Bazley's bounds for two particles on a sphere around a magnetic monopole, with inverse-quartic repulsion

Two charged particles on a sphere that is pierced evenly by five flux quanta have H = ½(π₁² + π₂²) + V, with V = 200/r⁴ along the chord r, for unit radius. The π are kinetic momenta, every Landau level is kept, and there is no Zeeman term. E is the lowest level with total angular momentum 0, whose states are spatially antisymmetric.

Bounds are rounded outwards (lower ones down, upper ones up); a tiny safety margin can shift even round values. Gaps come from the printed numbers.

Write the state as f(r) times the free state in the lowest Landau level. On f, H = 5/2 + K + V, and means ⟨…⟩ have the weight r¹¹ on [0, 2]. Here Krᵏ = ¼k(k + 12) rᵏ − k(k + 10) rᵏ⁻², so Kr² = −24 + 7r². ⟨Krᵏ⟩ = 0 gives ⟨r⁻⁴⟩ = 3/32, ⟨r⁻²⟩ = 3/10, ⟨r²⟩ = 24/7, ⟨r⁴⟩ = 12, ⟨r⁶⟩ = 128/3 and ⟨r⁸⟩ = 768/5.

K has eigenfunctions f₀ = 1 and f₁ = 1 − (7/24)r², at 0 and 7, and ⟨f₁²⟩ = ⟨1 − (7/12)r² + (49/576)r⁴⟩ = 1 − 2 + 49/48 = 1/48. If P projects on the first n, Schwarz's inequality gives Bazley's V ≥ P(PV⁻¹P)⁻¹P. K plus this smaller operator is an n × n matrix with all other levels untouched, so its levels are lower bounds. V⁻¹ = r⁴/200 needs
⟨f₀|r⁴|f₀⟩ = ⟨r⁴⟩ = 12
⟨f₀|r⁴|f₁⟩ = ⟨r⁴ − (7/24)r⁶⟩ = 12 − 112/9 = −4/9
⟨f₁|r⁴|f₁⟩ = ⟨r⁴ − (7/12)r⁶ + (49/576)r⁸⟩ = 12 − 224/9 + 196/15 = 8/45.
Normalized, V⁻¹ ≈ [[0.06000, −0.01540], [−0.01540, 0.04267]], which is inverted before rounding.
n = 1 gives the level 200/12 ≈ 16.667, but f₁ stays at 7, so only E − 5/2 ≥ 7.
For n = 2, inverting and adding K gives [[18.3673, 6.6277], [6.6277, 32.8291]], with lowest eigenvalue 25.5982 − √(7.2309² + 6.6277²) ≈ 15.789 < 16, so E − 5/2 ≥ 15.789.

From above, ⟨1/r⁴ − (7/24)/r²⟩ = 3/32 − 7/80 = 1/160 and ⟨1/r⁴ − (7/12)/r² + 49/576⟩ = 3/32 − 7/40 + 49/576 = 11/2880 give the Ritz matrix [[18.750, 8.660], [8.660, 43.667]], with lowest eigenvalue 31.2085 − √(12.4585² + 8.660²) ≈ 16.036. Here are the bounds on E − 5/2, with gaps relative to V's shift of this level, about 15.8.
n | lower | upper | gap
1 | 7.000 | 18.751 | 74%
2 | 15.789 | 16.036 | 1.6%
4 | 15.79146 | 15.79157 | 0.00070%
8 | 15.7914912150 | 15.7914912207 | 3.6×10⁻⁸%
Inner projections and Rayleigh–Ritz on 8 powers of r, odd ones included (30 ms), give 15.7914912173 ≤ E − 5/2 ≤ 15.7914912193. Altogether 18.2914912173 ≤ E ≤ 18.2914912193.